Density-matrix bounds for triplet H₂BB as its B–H bonds stretch, (6e, 6o)

The model geometry, chosen for the triplet, is planar C2v, with these bond lengths in Å: B1–B2 1.60; B2–H1, B2–H2 1.21. Angle: H1–B2–H2 122°. From there B2–H1 and B2–H2 are set to r = 1, 1.21, 1.5, 1.8, 2.1, 2.4 and 3 Å, the pieces moving rigidly. At each point H is the Coulomb Hamiltonian of 6 electrons in the 6 natural orbitals of a ³B₁ CASSCF/cc-pVDZ solution, with 3 inner orbitals (3 a₁) kept full. This finite model is defined by its integrals in double precision, and its lower bounds say nothing about the continuum.

Orbitals at 1.21 Å (C2v labels; main atomic weights):
1 (a₁): σ(B–H); H 1s 50%, B2 2s 26%
2 (b₂): σ(B–H); B2 2p 50%, H 1s 46%
3 (a₁): on B1; B1 2p 63%, B1 2s 33%
4 (b₁): π(B1–B2); B1 2p 75%, B2 2p 25%
5 (a₁): σ*(B–H); H 1s 47%, B2 2s 36%
6 (b₂): σ*(B–H); H 1s 53%, B2 2p 42%

E(r) is H's lowest triplet eigenvalue, in millihartree (mEh) from −50.389 hartree. The correlation energy will mean its depth below Φ, the high-spin determinant of these orbitals with most weight in that state. How do the lower bounds hold up along this path, and what do they prove about its shape?

Energy bounds are rounded outwards (lower ones down, upper ones up). The gaps and percentages that follow come from the printed numbers, and are rounded up where marked ≤.

⟨H⟩ is linear in the one- and two-electron density matrices (the moments), so its minimum under conditions that every state obeys is a lower bound, here certified in interval arithmetic. The minimizing moments are called the optimum. With annihilators a, occupations n = a†a and their total N, ⟨B†B⟩ ≥ 0 for any linear combination B of monomials aa (D), a†a† (Q) or a†a (G). For aaa (T1) or a†aa (T2), the three-electron terms cancel in ⟨B†B + BB†⟩ ≥ 0. With S_z = S = 1, the sum rules are ⟨X(N↑ − 4)⟩ = ⟨X(N↓ − 2)⟩ = ⟨XS₊⟩ = 0 for X = 1 or a†a.

Full CI gives the trial state Ψ (³B₁), which is numerically exact, so the gaps below are the lower bounds' own slack.
r | natural occupations | weight of Φ | correlation energy | E ≤
1 Å | 1.99 1.99 1.00 1.00 0.01 0.01 | 0.99 | 20.4 | 31.705
1.21 Å | 1.98 1.98 1.00 1.00 0.02 0.02 | 0.98 | 28.2 | −28.222
1.5 Å | 1.96 1.96 1.00 1.00 0.04 0.04 | 0.96 | 43.0 | 11.382
1.8 Å | 1.92 1.91 1.00 1.00 0.10 0.08 | 0.91 | 64.5 | 86.045
2.1 Å | 1.83 1.81 1.00 1.00 0.20 0.16 | 0.82 | 95.0 | 152.236
2.4 Å | 1.67 1.65 1.00 1.00 0.37 0.32 | 0.66 | 139 | 197.637
3 Å | 1.24 1.23 1.00 1.00 0.77 0.76 | 0.23 | 275 | 226.437
At 3 Å, Φ is a poor reference. It may lie well above the Hartree–Fock determinant, which would make the relative gaps there look smaller.

Lower bounds, with each gap as a share of the correlation energy:
r | DQ | DQG | DQG+T1 | DQG+T1+T2
1 Å | 22.06 (47%) | 30.934 (3.8%) | 31.697 (0.039%) | 31.704 (≤ 0.0050%)
1.21 Å | −44.78 (59%) | −29.010 (2.8%) | −28.237 (0.053%) | −28.224 (≤ 0.0071%)
1.5 Å | −16.4 (65%) | 10.414 (2.3%) | 11.333 (0.11%) | 11.379 (0.0070%)
1.8 Å | 41.1 (70%) | 84.562 (2.3%) | 85.925 (0.19%) | 86.033 (0.019%)
2.1 Å | 18.7 (141%) | 149.46 (2.9%) | 151.963 (0.29%) | 152.187 (0.052%)
2.4 Å | −34 (167%) | 192.46 (3.7%) | 197.085 (0.40%) | 197.505 (0.095%)
3 Å | −95 (117%) | 223.14 (1.2%) | 226.321 (0.042%) | 226.396 (0.015%)
mean seconds | 0.06 | 0.1 | 0.2 | 1.1

Next is the DQG optimum, uncertified. An eigenvalue is the least value of a condition's mean square over B with coefficients of norm 1 (– if above −10⁻⁵).
r | DQG gap | largest difference from Ψ's occupations | T1 eigenvalue | T2 eigenvalue | gap closed by T1
1 Å | 0.771 | 0.0009 | −0.00080 | −0.0013 | 99%
1.21 Å | 0.788 | 0.0014 | −0.0012 | −0.0020 | 98%
1.5 Å | 0.968 | 0.0029 | −0.0025 | −0.0039 | 95%
1.8 Å | 1.483 | 0.0060 | −0.0058 | −0.0085 | 92%
2.1 Å | 2.776 | 0.012 | −0.015 | −0.024 | 90%
2.4 Å | 5.177 | 0.014 | −0.038 | −0.058 | 89%
3 Å | 3.297 | 0.044 | −0.081 | −0.12 | 96%

At 1.21 Å, Ψ has the leading weights |221100⟩ 0.982, |111111⟩ 0.0075, |201102⟩ 0.0036 (digits are occupations of that point's natural orbitals, in order). The DQG optimum violates T1, for example on orbitals 1, 2 [σ(B–H)] and 5 [σ*(B–H)]. Take B₁ = a₅↑a₂↓a₂↑ and B₂ = a₅↑a₁↓a₁↑ (braces are anticommutators).
rounded mean of | Ψ | DQG
{B₁†, B₁} = n₂↑n₂↓n₅↑ + (1−n₂↑)(1−n₂↓)(1−n₅↑) = 1 − n₂↑ − n₂↓ − n₅↑ + n₂↑n₂↓ + n₂↑n₅↑ + n₂↓n₅↑ | 0.0071 | 0.0080
{B₂†, B₂} = n₁↑n₁↓n₅↑ + (1−n₁↑)(1−n₁↓)(1−n₅↑) | 0.0030 | 0.0024
{B₁†, B₂} = [n₅↑ + (1−n₅↑)]a†₂↑a†₂↓a₁↓a₁↑ = a†₂↑a†₂↓a₁↓a₁↑ | 0.0044 | 0.0052
In the last column the cross term's size exceeds the Cauchy–Schwarz limit √(0.0080×0.0024) = 0.0044. For B = B₁ − 2B₂, ⟨B†B + BB†⟩ = 0.0080 + 4×0.0024 − 4×0.0052 = −0.0032, against 0.0015 in Ψ. Alone, this 2×2 block gives E ≥ −28.934, closing 9.6% of the gap.

That optimum also violates T2, for example on orbitals 1, 2 [σ(B–H)] and 5, 6 [σ*(B–H)]. Take B₁ = a†₆↑a₅↓a₂↑ and B₂ = a†₅↑a₅↓a₁↑.
rounded mean of | Ψ | DQG
{B₁†, B₁} = n₂↑n₅↓(1−n₆↑) + (1−n₂↑)(1−n₅↓)n₆↑ = n₆↑ + n₂↑n₅↓ − n₂↑n₆↑ − n₅↓n₆↑ | 0.0072 | 0.0079
{B₂†, B₂} = n₁↑(1−n₅↑)n₅↓ + (1−n₁↑)n₅↑(1−n₅↓) | 0.0041 | 0.0027
{B₁†, B₂} = −[n₅↓ + (1−n₅↓)]a†₂↑a†₅↑a₆↑a₁↑ = −a†₂↑a†₅↑a₆↑a₁↑ | 0.0053 | 0.0055
In the last column the cross term's size exceeds the Cauchy–Schwarz limit √(0.0079×0.0027) = 0.0046. For B = B₁ − 2B₂, ⟨B†B + BB†⟩ = 0.0079 + 4×0.0027 − 4×0.0055 = −0.0033, against 0.0024 in Ψ. Alone, this 2×2 block gives E ≥ −28.963, closing 6.0% of the gap.

At 2.4 Å, where the DQG gap is largest in mEh, Ψ has the leading weights |221100⟩ 0.658, |111111⟩ 0.115, |021120⟩ 0.063. The DQG optimum violates T1, for example on orbitals 1, 2 [σ(B–H)] and 5 [σ*(B–H)]. Take B₁ = a₂↓a₂↑a₁↓ and B₂ = a₅↓a₅↑a₁↓.
rounded mean of | Ψ | DQG
{B₁†, B₁} = n₁↓n₂↑n₂↓ + (1−n₁↓)(1−n₂↑)(1−n₂↓) = 1 − n₁↓ − n₂↑ − n₂↓ + n₁↓n₂↑ + n₁↓n₂↓ + n₂↑n₂↓ | 0.688 | 0.713
{B₂†, B₂} = n₁↓n₅↑n₅↓ + (1−n₁↓)(1−n₅↑)(1−n₅↓) | 0.026 | 0.005
{B₁†, B₂} = [n₁↓ + (1−n₁↓)]a†₂↑a†₂↓a₅↓a₅↑ = a†₂↑a†₂↓a₅↓a₅↑ | −0.120 | −0.128
In the last column the cross term's size exceeds the Cauchy–Schwarz limit √(0.713×0.005) = 0.060. For B = B₁ + 4B₂, ⟨B†B + BB†⟩ = 0.713 + 16×0.005 − 8×0.128 = −0.231, against 0.144 in Ψ. Alone, this 2×2 block gives E ≥ 192.69, closing 4.4% of the gap.

That optimum also violates T2, for example on orbitals 1, 2 [σ(B–H)] and 5 [σ*(B–H)]. Take B₁ = a†₅↓a₂↓a₁↓ and B₂ = a†₂↑a₅↑a₁↓.
rounded mean of | Ψ | DQG
{B₁†, B₁} = n₁↓n₂↓(1−n₅↓) + (1−n₁↓)(1−n₂↓)n₅↓ = n₅↓ + n₁↓n₂↓ − n₁↓n₅↓ − n₂↓n₅↓ | 0.697 | 0.719
{B₂†, B₂} = n₁↓(1−n₂↑)n₅↑ + (1−n₁↓)n₂↑(1−n₅↑) | 0.031 | 0.009
{B₁†, B₂} = [n₁↓ + (1−n₁↓)]a†₂↑a†₂↓a₅↓a₅↑ = a†₂↑a†₂↓a₅↓a₅↑ | −0.120 | −0.128
In the last column the cross term's size exceeds the Cauchy–Schwarz limit √(0.719×0.009) = 0.080. For B = B₁ + 4B₂, ⟨B†B + BB†⟩ = 0.719 + 16×0.009 − 8×0.128 = −0.161, against 0.233 in Ψ. Alone, this 2×2 block gives E ≥ 192.52, closing 1.2% of the gap.

At 3 Å, Ψ has the leading weights |221100⟩ 0.231, |111111⟩ 0.156, |211110⟩ 0.126. The DQG optimum violates T1, for example on orbitals 1, 2 [σ(B–H)] and 5, 6 [σ*(B–H)]. Take B₁ = a₆↓a₅↓a₂↑ and B₂ = a₆↓a₆↑a₁↓.
rounded mean of | Ψ | DQG
{B₁†, B₁} = n₂↑n₅↓n₆↓ + (1−n₂↑)(1−n₅↓)(1−n₆↓) = 1 − n₂↑ − n₅↓ − n₆↓ + n₂↑n₅↓ + n₂↑n₆↓ + n₅↓n₆↓ | 0.073 | 0.024
{B₂†, B₂} = n₁↓n₆↑n₆↓ + (1−n₁↓)(1−n₆↑)(1−n₆↓) | 0.001 | 0.003
{B₁†, B₂} = [n₆↓ + (1−n₆↓)]a†₂↑a†₅↓a₆↑a₁↓ = a†₂↑a†₅↓a₆↑a₁↓ | 0.004 | 0.045
In the last column the cross term's size exceeds the Cauchy–Schwarz limit √(0.024×0.003) = 0.008. For B = B₁ − B₂, ⟨B†B + BB†⟩ = 0.024 + 0.003 − 2×0.045 = −0.063, against 0.066 in Ψ. Alone, this 2×2 block, the better of two tried, gives E ≥ 223.22, closing 2.4% of the gap.

One point's lower bound and another's upper bound enclose E(3 Å) − E(1.21 Å), which the trial energies put at 254.659.
conditions | at least | at most | width over that
DQG | 223.14 − (−28.222) = 251.362 | 226.437 − (−29.010) = 255.447 | 1.6%
DQG+T1 | 226.321 − (−28.222) = 254.543 | 226.437 − (−28.237) = 254.674 | 0.051%
DQG+T1+T2 | 226.396 − (−28.222) = 254.618 | 226.437 − (−28.224) = 254.661 | 0.017%
DQG proves that 1.21 Å is the lowest of these points in this orbital space, whereas DQ cannot rule out 2.4 Å or 3 Å.